Raising a 2-RDM bound without knowing the answer: 10 electrons in 8 orbitals of the cation O=[SH+] with its O–S bond stretched to 2.40 Å

The cation HOS⁺ (SMILES O=[SH+]), with its O–S bond stretched from 1.40 to 2.40 Å. It lies in the xy plane. Bond lengths in Å: S–H 1.44. We keep 10 electrons in 8 localized RHF/cc-pVDZ orbitals, and freeze the other 14. Filled in the mean field: 1 = s(O), 2 = σ(S–H), 3 = p(O), 4 = p′(O), 5 = pz(S). Empty: 6 = p(S), 7 = pz(O), 8 = σ*(S–H).

H = Σ h_pq E_pq + ½ Σ (pq|rs)(E_pq E_rs − δ_qr E_ps), where E_pq = a_p†a_q + b_p†b_q, and a and b annihilate up and down electrons. Our bounds are for this finite model, defined by these rounded integrals, with h_pq = h_qp, (pq|rs) = (qp|rs) = (rs|pq) and all others zero. Repulsion integrals under 8 were replaced by their mean field. All energies are in millihartree.
h11 = −5899, h22 = −3586, h33 = −5236, h44 = −5160, h55 = −3312, h66 = −3558, h77 = −5199, h88 = −2825, h12 = −2, h13 = 20, h14 = 64, h16 = 218, h23 = −7, h24 = 13, h26 = −68, h28 = −234, h34 = 45, h36 = −123, h38 = 70, h46 = −411, h48 = −46, h57 = −154, h68 = −16
(11|11) = 803, (11|22) = 195, (11|33) = 778, (11|44) = 739, (11|55) = 217, (11|66) = 289, (11|77) = 769, (11|88) = 190, (22|22) = 616, (22|33) = 192, (22|44) = 209, (22|55) = 408, (22|66) = 389, (22|77) = 192, (22|88) = 533, (33|33) = 813, (33|44) = 696, (33|55) = 212, (33|66) = 280, (33|77) = 725, (33|88) = 187, (44|44) = 736, (44|55) = 230, (44|66) = 303, (44|77) = 689, (44|88) = 201, (55|55) = 489, (55|66) = 419, (55|77) = 214, (55|88) = 370, (66|66) = 457, (66|77) = 277, (66|88) = 355, (77|77) = 797, (77|88) = 186, (88|88) = 534
(13|13) = 158, (14|14) = 148, (16|16) = 18, (17|17) = 155, (25|25) = 28, (26|26) = 24, (28|28) = 132, (34|34) = 38, (36|36) = 10, (37|37) = 40, (46|46) = 56, (47|47) = 38, (56|56) = 26, (58|58) = 18, (68|68) = 16
(11|16) = −51, (11|26) = 11, (11|28) = 20, (11|34) = −11, (11|36) = 41, (11|38) = −15, (11|46) = 138, (11|48) = 10, (11|57) = 42, (22|14) = −26, (22|28) = −27, (22|36) = −13, (22|46) = −49, (22|57) = −21, (33|14) = 13, (33|16) = −47, (33|26) = 10, (33|28) = 20, (33|34) = −12, (33|36) = 44, (33|38) = −16, (33|46) = 127, (33|48) = 9, (33|57) = 39, (44|14) = 19, (44|16) = −37, (44|26) = 13, (44|28) = 24, (44|34) = −10, (44|36) = 33, (44|38) = −12, (44|46) = 130, (44|48) = 9, (44|57) = 35, (55|13) = −10, (55|14) = −29, (55|28) = 77, (55|36) = −15, (55|46) = −52, (55|57) = −26, (66|13) = −12, (66|14) = −37, (66|28) = 73, (66|34) = 8, (66|36) = −12, (66|46) = −41, (66|57) = −14, (77|14) = 16, (77|16) = −46, (77|26) = 10, (77|28) = 19, (77|34) = −10, (77|36) = 37, (77|38) = −14, (77|46) = 126, (77|48) = 9, (77|57) = 44, (88|14) = −24, (88|28) = −72, (88|36) = −12, (88|46) = −42, (88|57) = −17
(13|16) = 11, (13|36) = −11, (14|16) = 39, (14|46) = 10, (15|17) = 12, (16|46) = −15, (17|47) = 9, (17|67) = −12, (25|58) = 19, (26|68) = 17, (28|46) = −13, (34|36) = 9, (36|46) = 15, (46|57) = 14, (47|67) = 10

We want a good lower bound on the energy E of the lowest singlet, and will compare with a trial state only at the end. The variational 2-RDM (two-electron reduced density matrix) lower bound, or bootstrap, is a semidefinite program. Its unknowns are the one- and two-body moments (expectation values), and it minimizes ⟨H⟩ under conditions that the true state meets. The moments that it finds, the minimizer, need not be those of any state. They can be taken real, and averaged over spin rotations and the changes of orbitals' signs that leave H unchanged. We start with the sum rules ⟨N⟩ = 10, ⟨E_pq N⟩ = 10⟨E_pq⟩ and ⟨S²⟩ = 0, and with ⟨O†O⟩ ≥ 0 for every O that removes two electrons (the P condition), adds two (Q) or moves one (G). At each step we try further conditions, going on to larger ones, up to a limit, if none gains much. We shortlist them by their results, and from that list keep the cheapest that gains at least half as much as the best.

For orbital 1, say, α1 = a1†a1, β1 = b1†b1, α1′ = 1 − α1, n1 = E11, m1 = 2 − n1, q1 = n1 − 1, S1 is its spin, and s1 and d1 project on single and double occupation. Numbers are computed in floating point unless they are called proved. Proved bounds are rounded outwards. Unproved energies and gains can be off by 1 in their last digit, as we round them so that they add up. Working uses the printed numbers, an expectation value given without working uses the unrounded moments, and a 0 may be a small number rounded.

Step 1. P, Q and G give −28387.693. We show a few of the moments, rounded, in units of 10⁻⁴.
moment | meaning | minimizer
n6 | electrons in p(S) | 7954
m4 | holes in p′(O) | 5921
m3 | holes in p(O) | 2919
m4n6 | holes in p′(O) times electrons in p(S) | 6284
m3n6 | holes in p(O) times electrons in p(S) | 3112
m3q7 | holes in p(O) times excess electrons in pz(O) | 1009
S5·S7 | spin correlation of pz(S) and pz(O) | −5798
S4·S6 | spin correlation of p′(O) and p(S) | −3842
S6·S7 | spin correlation of p(S) and pz(O) | −2271
E64 | an electron from p′(O) to p(S) | −4296
E64E75 | electrons from p′(O) to p(S) and from pz(S) to pz(O) | −3391
E82² | a pair from σ(S–H) to σ*(S–H) | −2586

Erdahl's T1 condition is ⟨O†O + OO†⟩ ≥ 0 for any sum O of products of three annihilators. The three-body terms cancel. T2 is like T1, but for products of a creator followed by two annihilators. The negative eigenvalues of the whole T1 matrix, over spin orbitals, add up to −7676 in those units, with most weight on products of the orbitals 456 (8%), 248 (6%), 557 (6%) and 356 (5%). Those of T2 add up to −49740, led by 7†46 (3%), 5†46 (3%), 7†56 (3%) and 7†57 (2%).

To find the numbered tests, we scan thousands of simple inequalities at the minimizer, and pick a few that it breaks, favouring short ones with a large estimated gain.

(1) W = S1·S2 − 3 S2·S6 vanishes unless σ(S–H) has an unpaired electron. If only orbital 1 has one too, W ≥ −¾, and if only 6 has, W ≥ −¾. If both have, W is −½ in the quartet and ½ ± ½√13 in the doublets. So, rounding down, W ≥ −(11/8) s2.
⟨(11/8) s2 + S1·S2 − 3 S2·S6⟩ = (11/8)(23) + 0 − 3(60) ≈ −148, which is impossible.

(2) The spin of σ(S–H) can't pair fully with p(O), p′(O) and pz(O) at once. They have spin j ≤ 3/2, and its product with a spin ½ is at least −(j + 1)/2. So S2·(S3 + S4 + S7) ≥ −(5/4) s2.
⟨(5/4) s2 + S2·S3 + S2·S4 + S2·S7⟩ = (5/4)(23) + (−72) + (−22) + (−38) ≈ −103, which is impossible.

Three sets in braces give the orbitals for each of O's three factors. Doublet or quartet limits O to that spin. We can ask that a few orbitals have a positive reduced density matrix, with only the electron numbers and spins that the other orbitals can complete. Its higher moments are new unknowns, shared with any other condition on those orbitals.
A condition's cost is its number of Lagrange multipliers: one for an equation or inequality, and r(r + 1)/2 for each spin block with r rows, which makes 6304 for P, Q and G. Its least eigenvalue is that of its matrix at the current minimizer, in the moments' units, with a row for each distinct product of operators. Its gain is the rise in the bound when we add it and solve again. A density matrix has a row for each allowed state. Higher moments are chosen to make the least eigenvalue as large as possible, even where kept conditions share them.
To search for good orbitals for a type of condition, we estimate the gains of many choices, solve with up to three of the most promising, and list the best. Other candidates may just take the orbitals of a numbered test. In all we solve with 12 conditions, and list 8.
condition | cost | least eigenvalue | gain
(1) alone | 1 | – | 0.232
(2) alone | 1 | – | 0.562
density matrix of {2,5,8} | 105 | −9.8 | 1.611
density matrix of {1,2,6} | 105 | −8.0 | 0.384
quartet T2 on {3,4,6,7}†{4,6,7}{5,6,7} | 300 | −249 | 1.115
density matrices of {2,3,6}, {2,5,8} and {2,6,8} | 315 | −9.8 | 2.832
T2 on {3,4,5,6,7}†{5}{3,5,6} | 380 | −337 | 0.977
T1 on {2,8}{6,8}{2,3,4,5,8} | 433 | −101 | 3.135
We keep the density matrix of {2,5,8}, and the bound rises to −28386.082.

Step 2. From here on we mostly pick moments that have changed a lot, or that a test below depends on.
moment | meaning | last minimizer | minimizer
m2 | holes in σ(S–H) | 398 | 366
q5 | excess electrons in pz(S) | 643 | 674
S2·S5 | spin correlation of σ(S–H) and pz(S) | 53 | −13
S5·S8 | spin correlation of pz(S) and σ*(S–H) | 38 | −21
E64E75 | electrons from p′(O) to p(S) and from pz(S) to pz(O) | −3391 | −3569

The negative eigenvalues of T1 add up to −7808, led by 456 (7%), 557 (6%), 467 (5%) and 248 (5%). Those of T2 add up to −50848, led by 7†46 (3%), 5†46 (3%), 7†56 (3%) and 7†57 (2%).

(3) The spin of p(O) can couple to σ(S–H) only while that holds one electron, and S2·S3 is −¾ in a singlet and ¼ in a triplet. So S2·S3 ≥ −¾ s2.
⟨¾ s2 + S2·S3⟩ = ¾(48) + (−80) = −44, which is impossible.

(4) An orbital that is empty or doubly occupied acts as a spin ½ (Anderson's pseudospin), which adding a pair flips. W = ¼[(n3 − 1)(n5 − 1) + (E35² + E53²)] is a product of the pseudospins of p(O) and pz(S). It is ¼ or −¾ if neither is singly occupied, and otherwise 0. So W ≤ ¼(1 − s5).
⟨¼(1 − s5) − W⟩ = ⟨¼ − ¼ q5 − ¼ s5 + ¼ m3q5 − ½ E53²⟩ = 2500 − ¼(674) − ¼(9285) + ¼(16) − ½(120) ≈ −46, which is impossible.

Braces limit O to some orbitals.
We solve with 14 conditions, and list 10.
condition | cost | least eigenvalue | gain
(3) alone | 1 | – | 0.025
density matrix of {3,5} | 15 | −23 | 0.090
(4) for every choice of orbitals | 56 | – | 0.058
(3) for every choice of orbitals | 56 | – | 0.025
density matrix of {2,6,8} | 105 | −7.9 | 1.203
T1 on {5,6}{3,5,6}{4,6,7} | 259 | −372 | 1.717
density matrices of {1,2,6}, {2,4,6} and {2,6,8} | 315 | −7.9 | 1.320
T2 on {2,6,8} | 423 | −83 | 0.771
T1 on {2,8}{6,8}{2,3,4,5,8} | 433 | −109 | 2.070
quartet T2 on {3,4,5,6}†{3,5,6,7}{4,5,6,7} | 820 | −413 | 3.397
We keep T1 on {5,6}{3,5,6}{4,6,7}, and the bound rises to −28384.365.

Step 3.
moment | meaning | last minimizer | minimizer
d6 | p(S) doubly occupied | 288 | 186
q7 | excess electrons in pz(O) | 152 | 218
S6·S7 | spin correlation of p(S) and pz(O) | −2299 | −2454
E63 | an electron from p(O) to p(S) | −1998 | −2196
E53E73 | electrons from p(O) to pz(S) and from p(O) to pz(O) | 1293 | 1620

The negative eigenvalues of T1 add up to −6446, led by 557 (7%), 248 (7%), 238 (5%) and 467 (5%). Those of T2 add up to −40384, led by 7†46 (3%), 5†46 (2%), 5†36 (2%) and 7†45 (2%).

(5) X = q5 + q7, the electrons in pz(S) and pz(O) less 2, takes integer values, so X² ≥ X.
⟨X⟩ = ⟨q5 + q7⟩ = 718 + 218 = 936
⟨X²⟩ = ⟨2 − s5 − s7 + 2 q5q7⟩ = 20000 − 9272 − 8605 + 2(−692) = 739
⟨½X(X − 1)⟩ = ½(739) − ½(936) = −98.5, which is impossible.

(6) This tests the amplitude for moving two electrons from p(O) to pz(S) and pz(O) with the T1 operators u = a5b5a7, v = a3b3a5 and w = a4b4a5, writing (u,v) for ⟨u†v + vu†⟩.
(u,u) = ⟨α5β5α7 + α5′β5′α7′⟩ = ⟨1 − α5 − β5 − α7 + α5β5 + α5α7 + β5α7⟩ = 10000 − 5359 − 5359 − 5109 + 723 + 687 + 4435 = 18
(v,v) = ⟨α3β3α5 + α3′β3′α5′⟩ = ⟨α5 + α3′β3′ − α3′α5 − β3′α5⟩ = 5359 + 285 − 1121 − 419 = 4104
(w,w) = ⟨α4β4α5 + α4′β4′α5′⟩ = ⟨α5 + α4′β4′ − α4′α5 − β4′α5⟩ = 5359 + 60 − 2211 − 941 = 2267
(u,v) = ⟨−a7†b5†b3a3⟩ = −810
(u,w) = ⟨−a7†b5†b4a4⟩ = −326
(v,w) = ⟨a4†b4†b3a3⟩ = 100
For O = 8u + v + w, (O,O) = 64(18) + 4104 + 2267 + 16(−810) + 16(−326) + 2(100) = −10453, which is impossible.

We solve with 14 conditions, and list 10.
condition | cost | least eigenvalue | gain
(6) with any coefficients | 6 | −174 | 0.408
density matrix of {5,7} | 15 | −12 | 0.054
(5) for every choice of orbitals | 28 | – | 0.054
T2 on {2,6} | 39 | −63 | 0.252
T1 on {5}{3,4,5}{3,4,7} | 72 | −196 | 0.421
quartet T2 on {4,5,6,7}†{3,5,6}{4,5,6} | 300 | −187 | 1.126
T1 on {2,8}{2,4,8}{2,3,4,6} | 328 | −99 | 1.893
density matrices of {2,4,6}, {2,5,6}, {2,6,7} and {2,6,8} | 420 | −7.8 | 1.543
quartet T2 on {3,4,5,6}†{3,5,6,7}{4,5,6,7} | 820 | −369 | 2.106
density matrix of {2,4,6,8} | 902 | −2.9 | 2.563
We keep T1 on {2,8}{2,4,8}{2,3,4,6}, and the bound rises to −28382.472.

Step 4.
moment | meaning | last minimizer | minimizer
m3 | holes in p(O) | 2975 | 3024
S2·S6 | spin correlation of σ(S–H) and p(S) | 44 | −6
S6·S8 | spin correlation of p(S) and σ*(S–H) | 27 | −18
E73² | a pair from p(O) to pz(O) | −554 | −602
E53E73 | electrons from p(O) to pz(S) and from p(O) to pz(O) | 1620 | 1687

The negative eigenvalues of T2 add up to −35623, led by 7†46 (3%), 7†45 (3%), 7†57 (2%) and 5†36 (2%).

(7) This tests the amplitude for moving two electrons from p(O) to pz(S) and pz(O) with the T1 operators u = a5b5a7, v = a3b3a5 and w = a4b4a5.
(u,u) = ⟨α5β5α7 + α5′β5′α7′⟩ = ⟨1 − α5 − β5 − α7 + α5β5 + α5α7 + β5α7⟩ = 28
(v,v) = ⟨α3β3α5 + α3′β3′α5′⟩ = ⟨α5 + α3′β3′ − α3′α5 − β3′α5⟩ = 4092
(w,w) = ⟨α4β4α5 + α4′β4′α5′⟩ = ⟨α5 + α4′β4′ − α4′α5 − β4′α5⟩ = 2301
(u,v) = ⟨−a7†b5†b3a3⟩ = −843
(u,w) = ⟨−a7†b5†b4a4⟩ = −317
(v,w) = ⟨a4†b4†b3a3⟩ = 110
For O = 12u + 2v + w, (O,O) = 144(28) + 4(4092) + 2301 + 48(−843) + 24(−317) + 4(110) = −24931, which is impossible.

We solve with 9 conditions, and list 6.
condition | cost | least eigenvalue | gain
density matrix of {2,6,8} | 105 | −2.1 | 0.361
density matrices of {2,6,8}, {2,7,8}, {3,5,7} and {4,5,7} | 420 | −19 | 1.090
T2 on {3,5,7} | 423 | −136 | 0.143
density matrix of {3,4,5,7} | 902 | −9.7 | 1.748
quartet T2 on {3,4,5,6,7} | 1275 | −432 | 2.881
T2 on {3,4,6,7}†{5,7}{4,5,6,7} | 1386 | −316 | 1.904
We keep the density matrix of {3,4,5,7}, and the bound rises to −28380.724.

Step 5.
moment | meaning | last minimizer | minimizer
q7 | excess electrons in pz(O) | 163 | −102
q7n8 | excess electrons in pz(O) times electrons in σ*(S–H) | 87 | 46
S3·S4 | spin correlation of p(O) and p′(O) | 131 | 9
E71² | a pair from s(O) to pz(O) | 37 | −17
E72E87 | electrons from σ(S–H) to pz(O) and from pz(O) to σ*(S–H) | 783 | 888

The negative eigenvalues of T1 add up to −3753, led by 258 (7%), 278 (7%), 677 (6%) and 455 (5%). Those of T2 add up to −22747, led by 7†45 (3%), 5†67 (3%), 7†56 (3%) and 7†46 (2%).

(8) This tests the amplitude for moving an electron from σ(S–H) to σ*(S–H) with the T1 operators u = a2b7a8, v = a2b5a8, w = a2b2a7 and x = a7a8b8.
(u,u) = ⟨α2β7α8 + α2′β7′α8′⟩ = ⟨α2′ − α2′β7 − α2′α8 + β7α8⟩ = 7
(v,v) = ⟨α2β5α8 + α2′β5′α8′⟩ = ⟨α2′ − α2′β5 − α2′α8 + β5α8⟩ = 36
(w,w) = ⟨α2β2α7 + α2′β2′α7′⟩ = ⟨α7 + α2′β2′ − α2′α7 − β2′α7⟩ = 4872
(x,x) = ⟨α7α8β8 + α7′α8′β8′⟩ = ⟨1 − α7 − α8 − β8 + α7α8 + α7β8 + α8β8⟩ = 5030
(u,v) = ⟨−b7†b5α2′ + b7†b5α8⟩ = 26
(u,w) = ⟨a8†b7†b2a7⟩ = 274
(u,x) = ⟨−a7†b8†b7a2⟩ = −274
(v,w) = ⟨a8†b5†b2a7⟩ = −3
(v,x) = ⟨−a7†b8†b5a2⟩ = −79
(w,x) = ⟨a8†b8†b2a2⟩ = −1122
For O = 20u − 7v − w + x, (O,O) = 400(7) + 49(36) + 4872 + 5030 − 280(26) − 40(274) + 40(−274) + 14(−3) − 14(−79) − 2(−1122) = −11426, which is impossible.

We solve with 11 conditions, and list 7.
condition | cost | least eigenvalue | gain
density matrix of {2,6,8} | 105 | −2.4 | 0.393
T1 on {2,5,7,8} | 220 | −58 | 0.099
density matrices of {2,6,8}, {2,7,8} and {3,6,8} | 315 | −4.1 | 0.963
T2 on {2,6,8} | 423 | −23 | 0.080
quartet T2 on {3,4,5,6,7} | 1275 | −287 | 1.950
T1 on {3,5,6}{3,5,7,8}{4,5,6,7} | 1675 | −193 | 1.603
T2 on {3,5,6,7}†{3,5,6}{4,5,6} | 1896 | −183 | 0.867
We keep quartet T2 on {3,4,5,6,7}, and the bound rises to −28378.774.

We stop here, at our limit of five steps.

How much is still missing? The bound has risen by 8.919, while the sum of T2's negative eigenvalues, in units of 10⁻³, has gone from −4974 to −1562. But that sum can't see what T2 itself misses, so a small one doesn't mean a small gap. To know, we need an upper bound.
A configuration lists the number of electrons in each orbital. The upper bound comes from a trial state, here the lowest singlet eigenvector, at −28369.330. Its main configurations, with their weights rounded down, are 22211110 51.0%, 22221010 22.5%, 22121110 19.8%, 22222000 1.6%, 22212100 1.5%, 20211112 0.58%. So the gap was 18.363 and is now 9.444, with 49% of it closed.

T2′ extends T2 by letting each of its two squares add its own single annihilators, on any of the same orbitals, to O.
These five additions cost 2869. Leaving out each addition in turn would lose 0.883, 0.074, 1.604, 0.817 and 1.950. For comparison, P, Q and G would leave 8.087 with all of T1 at a cost of 15792, or 2.847 with all of T2′ at a cost of 164856.

For the conditions that we kept, the Lagrange multipliers write H as a constant plus terms with nonnegative expectation values (a sum-of-squares certificate, too long to print). Rounding them and the trial state, checking in exact arithmetic and rounding the result outwards proves −28378.774 ≤ E ≤ −28369.329.
Evaluating the certificate in the trial state shows where the remaining gap is, rounded so as to add up: 0.121 in P, 1.905 in Q, 4.140 in G, 0.231 in the density matrix of {2,5,8}, 0.226 in T1 on {5,6}{3,5,6}{4,6,7}, 0.381 in T1 on {2,8}{2,4,8}{2,3,4,6}, 0.399 in the density matrix of {3,4,5,7} and 2.041 in quartet T2 on {3,4,5,6,7}.